Ising model on the rock-salt lattice, with J₁, J₂, J₃ and J₄

The infinite rock-salt lattice consists of the integer points (x, y, z), of type A where x + y + z is even and B where it is odd, with metric R² = x² + y² + z². Each site has a spin σ = ±1, and H = Σ J σᵢσⱼ, counting each pair once, with couplings labelled by symmetry class.

class | R² | example | pairs per site
1 | 1 | (0,0,0) to (1,0,0), A–B | 3
2 | 2 | (0,0,0) to (1,1,0), A–A | 3
3 | 3 | (0,0,0) to (1,1,1), A–B | 4
4 | 4 | (0,0,0) to (2,0,0), A–A | 3/2

Bound the ground-state energy per site, E₀, for (J₁, J₂, J₃, J₄) = (−3, 2, −1, 1), (5, 5, 1, 5), (−10, −1, 3, 1) and (3, 2, 2, 2).

With spatial averages C = ⟨σᵢσⱼ⟩, the energy per site is E = 3J₁C₁ + 3J₂C₂ + 4J₃C₃ + (3/2)J₄C₄. An inequality that holds in every state of a small cluster can be averaged over all the cluster's symmetry images. That makes it a linear constraint on these moments in any configuration, periodic or not. Below, a, b, c, … are the values on a cluster's sites, in order, and brackets give the classes of their pairs. Each step adds a constraint that the last optimum violates, and minimizes E again. The steps were picked from a wider search, with the final certificate known.

For (−3, 2, −1, 1), E = −9C₁ + 6C₂ − 4C₃ + (3/2)C₄. Term by term, E ≥ −41/2 at the moments (C₁, C₂, C₃, C₄) = (1, −1, 1, −1).
On the right triangle a (0,0,0), b (1,0,0), c (1,1,0) [ab, bc in class 1; ac in 2], ⟨(a−b+c)²⟩ = 3 − 4C₁ + 2C₂ ≥ 1, as the sum is odd, so L₁ = 1 − 2C₁ + C₂ ≥ 0. It was −2 at the last optimum; now linear programming gives E ≥ −23/2 at (0, −1, 1, −1).
On the right triangle a (0,0,0), b (1,1,0), c (0,0,1) [ac in 1; ab in 2; bc in 3], (a+b−c)² ≥ 1 gives L₂ = 1 − C₁ + C₂ − C₃ ≥ 0. It was −1; now E ≥ −17/2 at (1, 1, 1, −1).
On (0,0,0), (1,0,0), (2,0,0) [ab, bc in 1; ac in 4], (a−b+c)² ≥ 1 gives L₃ = 1 − 2C₁ + C₄ ≥ 0. It was −2; now E ≥ −15/2 at (0, −1, 0, −1).
On (0,0,0), (1,1,0), (1,0,1) [all pairs in class 2], (a+b+c)² ≥ 1 gives L₄ = 1 + 3C₂ ≥ 0. It was −2; now E ≥ −41/6 at (1/3, −1/3, 1/3, −1/3).
On a (1,−1,0), b (0,0,0), c (1,1,0), d (0,0,1), e (1,0,1) [bd, de in 1; ab, ae, bc, be, ce in 2; ad, cd in 3; ac in 4], ⟨(a+b+c−d+e)²⟩ = 5 − 4C₁ + 10C₂ − 4C₃ + 2C₄ ≥ 1, so L₅ = 2 − 2C₁ + 5C₂ − 2C₃ + C₄ ≥ 0. It was −4/3; now E ≥ −13/2 at (1/2, 0, 1/2, 0).
On a (1,−1,0), b (0,0,0), c (1,0,0), d (2,0,0), e (1,1,0), f (1,0,1) [ac, bc, cd, ce, cf in 1; ab, ad, af, be, bf, de, df, ef in 2; ae, bd in 4], ⟨(a+b−2c+d+e+f)²⟩ = 9 − 20C₁ + 16C₂ + 4C₄ ≥ 1, so L₆ = 2 − 5C₁ + 4C₂ + C₄ ≥ 0. It was −1/2; now E ≥ −63/10 at (3/5, 1/5, 3/5, 1/5).
On the centred octahedron a (1,0,−1), b (1,−1,0), c (0,0,0), d (1,0,0), e (2,0,0), f (1,1,0), g (1,0,1) [ad, bd, cd, de, df, dg in 1; ab, ac, ae, af, bc, be, bg, cf, cg, ef, eg, fg in 2; ag, bf, ce in 4], ⟨(a+b+c−3d+e+f+g)²⟩ = 15 − 36C₁ + 24C₂ + 6C₄ ≥ 1, so L₇ = 7 − 18C₁ + 12C₂ + 3C₄ ≥ 0. It was −4/5; now E ≥ −37/6 at (2/3, 1/3, 2/3, 1/3).
The certificate is E + 37/6 = 4L₂ + L₃ + (1/6)L₇, in which no term is negative. From above, a search of periodic cells suggests σ = −1 only where 3x + 5y − z ≡ 0 mod 12 (12-site cell). Per cell 6 of 36, 12 of 36, 8 of 48 and 6 of 18 pairs are antiparallel, which matches the optimum, so E₀ = −37/6.
Relative to the ordering energy (a uniformly random configuration’s energy minus this one’s), 37/6, the gap went 232%, 86%, 38%, 22%, 11%, 5.4%, 2.2%, 0, and dropping one constraint reopens it to 22% (L₂), 22% (L₃) or 2.2% (L₇). For general couplings the multipliers are −3J₁ − 3J₂ − 3J₄ on L₁, −4J₃ on L₂, (3J₄ − 3J₁ − 6J₂ − 4J₃)/4 on L₃ and (3J₁ + 6J₂ + 4J₃ + 3J₄)/12 on L₇. Varying J₃ alone, the proof holds for −3/2 ≤ J₃ ≤ 0. Below −3/2 the structure is beaten by σ = +1 everywhere, with moments (1, 1, 1, 1). Above 0 it is beaten by σ = −1 only where y ≡ 0 mod 2 (4-site cell), with moments (1/3, −1/3, −1, 1).

For (5, 5, 1, 5), E = 15C₁ + 15C₂ + 4C₃ + (15/2)C₄. With L₁ to L₇, E ≥ −63/2 at (−1, −1/3, −1, −1).
On the sites of L₃, (a+b+c)² ≥ 1 gives L₈ = 1 + 2C₁ + C₄ ≥ 0. It was −2; now E ≥ −33/2 at (−1, −1/3, −1, 1).
On the sites of L₁, (a+b+c)² ≥ 1 gives L₉ = 1 + 2C₁ + C₂ ≥ 0. It was −4/3, but (−1/3, −1/3, −1, −1/3) still reaches −33/2.
On (0,0,0), (2,0,0), (1,1,1) [ac, bc in 3; ab in 4], (a+b+c)² ≥ 1 gives L₁₀ = 1 + 2C₃ + C₄ ≥ 0. It was −4/3; now E ≥ −83/6 at (−1/3, −1/3, −1/3, −1/3).
On the sites of L₆, ⟨(a+b+2c+d+e+f)²⟩ = 9 + 20C₁ + 16C₂ + 4C₄ ≥ 1, so L₁₁ = 2 + 5C₁ + 4C₂ + C₄ ≥ 0. It was −4/3; now E ≥ −863/78 at (−1/39, −3/13, −1/39, −37/39).
On (0,0,0), (2,0,0), (1,1,0) [ac, bc in 2; ab in 4], (a+b+c)² ≥ 1 gives L₁₂ = 1 + 2C₂ + C₄ ≥ 0. It was −16/39; now E ≥ −143/14 at (−1/7, −1/7, −1/7, −5/7).
On the sites of L₇, ⟨(a+b+c+d+e+f+g)²⟩ = 7 + 12C₁ + 24C₂ + 6C₄ ≥ 1, so L₁₃ = 1 + 2C₁ + 4C₂ + C₄ ≥ 0. It was −4/7; now E ≥ −53/6 at (−1/3, 0, −1/3, −1/3).
The certificate is E + 53/6 = (7/4)L₈ + 2L₁₀ + (4/3)L₁₁ + (29/12)L₁₃. Take σ = −1 only where 3x + 5y − z ≡ 0, 2, 4, 8 mod 12 (12-site cell). Per cell 24 of 36, 18 of 36, 32 of 48 and 12 of 18 pairs are antiparallel, which matches the optimum, so E₀ = −53/6.
Relative to the ordering energy, 53/6, the gap went 257%, 87%, 87%, 57%, 25%, 16%, 0, and dropping one constraint reopens it to 13% (L₈), 30% (L₁₀), 7.5% (L₁₁) or 16% (L₁₃). The simpler choice of σ = −1 only where x + y − z ≡ 0, 3 mod 4 (4-site cell) has moments (0, 0, 0, −1), so the certificate's nonzero term is L₁₁ = 1, and it lies (4/3)·1 = 4/3 above the lower bound.

For (−10, −1, 3, 1), E = −30C₁ − 3C₂ + 12C₃ + (3/2)C₄. With L₁ to L₁₃, E ≥ −87/2 at (1, 1, −1, 1).
On the sites of L₂, (b+c−a)² ≥ 1 gives L₁₄ = 1 − C₁ − C₂ + C₃ ≥ 0. It was −2; now E ≥ −41/2 at (2/3, 1/3, 0, 1/3).
The certificate is E + 41/2 = 6L₁ + (3/4)L₃ + (1/4)L₇ + 12L₁₄. Take σ = −1 only where z ≡ 0, 1 mod 4 (8-site cell). Per cell 4 of 24, 8 of 24, 16 of 32 and 4 of 12 pairs are antiparallel, which matches the optimum, so E₀ = −41/2.
Relative to the ordering energy, 41/2, the gap went 112%, 0, and dropping one constraint reopens it to 9.8% (L₁), 4.9% (L₃), 0.98% (L₇) or 112% (L₁₄). As C₁ = 2/3 − L₁ − (1/4)L₃ + (1/12)L₇, any configuration within ε of E₀ has 2/3 − (1/3)ε ≤ C₁ ≤ 2/3 + (1/3)ε.

For (3, 2, 2, 2), E = 9C₁ + 6C₂ + 8C₃ + 3C₄. With L₁ to L₁₄, E ≥ −10 at (−1/3, −1/3, −1, 1).
On the sites of L₂, (a+b+c)² ≥ 1 gives L₁₅ = 1 + C₁ + C₂ + C₃ ≥ 0. It was −2/3; now E ≥ −42/5 at (−3/5, 1/5, −3/5, 1/5).
On the sites of L₇, ⟨(a+b+c+3d+e+f+g)²⟩ = 15 + 36C₁ + 24C₂ + 6C₄ ≥ 1, so L₁₆ = 7 + 18C₁ + 12C₂ + 3C₄ ≥ 0. It was −4/5; now E ≥ −25/3 at (−2/3, 1/3, −2/3, 1/3).
The certificate is E + 25/3 = (5/2)L₉ + (11/4)L₁₀ + (5/2)L₁₅ + (1/12)L₁₆. Take σ = +1 only where 3x + 5y − z ≡ 0, 2, 4, 6, 8 mod 12 (12-site cell). Per cell 30 of 36, 12 of 36, 40 of 48 and 6 of 18 pairs are antiparallel, which matches the optimum, so E₀ = −25/3.
Relative to the ordering energy, 25/3, the gap went 20%, 0.80%, 0, and dropping one constraint reopens it to 32% (L₁₀), 20% (L₁₅) or 0.80% (L₁₆). Dropping just L₉ costs nothing. For general couplings the multipliers are (9J₁ − 12J₂ + 4J₃ − 3J₄)/2 on L₉, (3J₁ − 6J₂ + 4J₃ + 3J₄)/4 on L₁₀, (6J₂ + 4J₃ − 3J₁ − 3J₄)/2 on L₁₅ and (6J₂ + 3J₄ − 3J₁ − 4J₃)/12 on L₁₆. Varying J₂ alone, the proof holds for 11/6 ≤ J₂ ≤ 29/12. Below 11/6 the structure is beaten by σ = +1 on type A and σ = −1 on type B, with moments (−1, 1, −1, 1).

The searches whose results were kept took 0.07 s, with candidate clusters and inequalities already listed.